An exciton in a polarizable monolayer in a magnetic field

The Rytova–Keldysh attraction with screening length r₀ = 0.5 is v = ∫₀^∞ e^(−t) dt/√(r² + 0.25t²). In excitonic units the relative motion in the continuum plane has H = −½∇² + V, with V = −v + 0.0000125r² for equal masses and zero pseudomomentum in a field B = 0.01. Enclose E, the third level with angular momentum m = 1.

Bounds are rounded outwards (lower ones down, upper ones up), and coefficients so as to lower each tangent and raise the parabola. Gaps and percentages come from the printed numbers.

On radial functions, with measure r dr, H = −½(d²/dr² + (1/r)d/dr) + 0.5/r² + V. Near 0, v ≈ 2 ln(0.5615/r) + 4r, and far out v ≈ 1/r − 0.25/r³. Since V ≥ −1/r, the Coulomb level with two nodes, n = 7/2, gives E ≥ −1²/(2·3.5²) = −2/49. V is convex in 1/r, so it lies above its tangent at r = 12, 0.00511 − 1.039/r. Hence E ≥ 0.00511 − 1.039²/(2·3.5²) ≥ −0.03896. V is concave in r², so it lies below the parabola −0.05765 + 0.00004092r² that touches at r = 26. Its frequency is ω = √0.00008184, so E ≤ −0.05765 + 6ω ≤ −0.00337.

Some values, each from the unrounded v:
r | r·v | V | tangent | parabola
0.5 | 0.755 | −1.51 | −2.07 | −0.0576
2 | 0.955 | −0.477 | −0.514 | −0.0575
4 | 0.986 | −0.246 | −0.255 | −0.0570
9 | 0.997 | −0.110 | −0.110 | −0.0543
10 | 0.998 | −0.0985 | −0.0988 | −0.0536
20 | 0.999 | −0.0450 | −0.0468 | −0.0413
30 | 1.00 | −0.0221 | −0.0295 | −0.0208
40 | 1.00 | −0.00500 | −0.0209 | 0.00782
90 | 1.00 | 0.0901 | −0.00643 | 0.274

Temple's E ≥ ⟨H⟩ − variance/(ρ − ⟨H⟩) needs a floor ρ under all but three levels of m = 1. The tangent at r = 18, with n = 9/2, gives 0.01206 − 1.144²/(2·4.5²) ≥ −0.02026. That is used as ρ.

Lehmann's and Ritz's bounds from r (1 + αr)exp(−αr), with a geometric sequence of α chosen afresh in each row. The moments (uncertified) are Ritz's, and the variance is that of the mixture with the highest Temple bound. Gaps are relative to the last ⟨v⟩.
functions | first α | ratio | ⟨r⟩ | ⟨v⟩ | variance | lower | upper | gap/⟨v⟩ | seconds, given the α
3 | 0.17 | 2 | 21.2 | 0.0663 | 1.6e-4 | −0.046 | −0.031 | 0.18 | 0.01
4 | 0.2 | 1.5 | 18.6 | 0.0817 | 1.4e-4 | −0.044 | −0.033 | 0.13 | 0.02
5 | 0.3 | 1.3 | 16.9 | 0.0854 | 6.7e-5 | −0.0391 | −0.0341 | 0.060 | 0.02
7 | 0.3 | 1.3 | 17.2 | 0.0839 | 1.1e-5 | −0.03507 | −0.03426 | 0.0097 | 0.02
10 | 0.1 | 1.5 | 17.5 | 0.0829 | 1.6e-6 | −0.03438 | −0.03427 | 0.0013 | 0.02
14 | 0.2 | 1.3 | 17.4 | 0.0832 | 1.6e-7 | −0.034300 | −0.034289 | 1.3e-4 | 0.03
19 | 0.09 | 1.3 | 17.4 | 0.0832 | 6.2e-9 | −0.03429173 | −0.03429128 | 5.4e-6 | 0.04

So −0.03429173 ≤ E ≤ −0.03429128. Half of the variance comes from r < 3.0 with three functions, and from r < 0.082 with 19. Relative to ⟨v⟩, the earlier lower bounds fall short of the best upper one by 7.8% (Coulomb) and 5.6% (tangent).

Some low levels:
m, level | tangent | parabola | lower | upper
0, 1 | −1.012 | −0.407 | −0.767948 | −0.767925
1, 1 | −0.2075 | −0.1214 | −0.196850 | −0.196846
0, 2 | −0.2075 | −0.0541 | −0.155242 | −0.155199
2, 1 | −0.0786 | −0.0541 | −0.077502 | −0.077501
1, 2 | −0.0786 | −0.0282 | −0.073425 | −0.073423
0, 3 | −0.0786 | −0.0137 | −0.06251 | −0.06239
So 2p lies at least 0.0416 below 2s.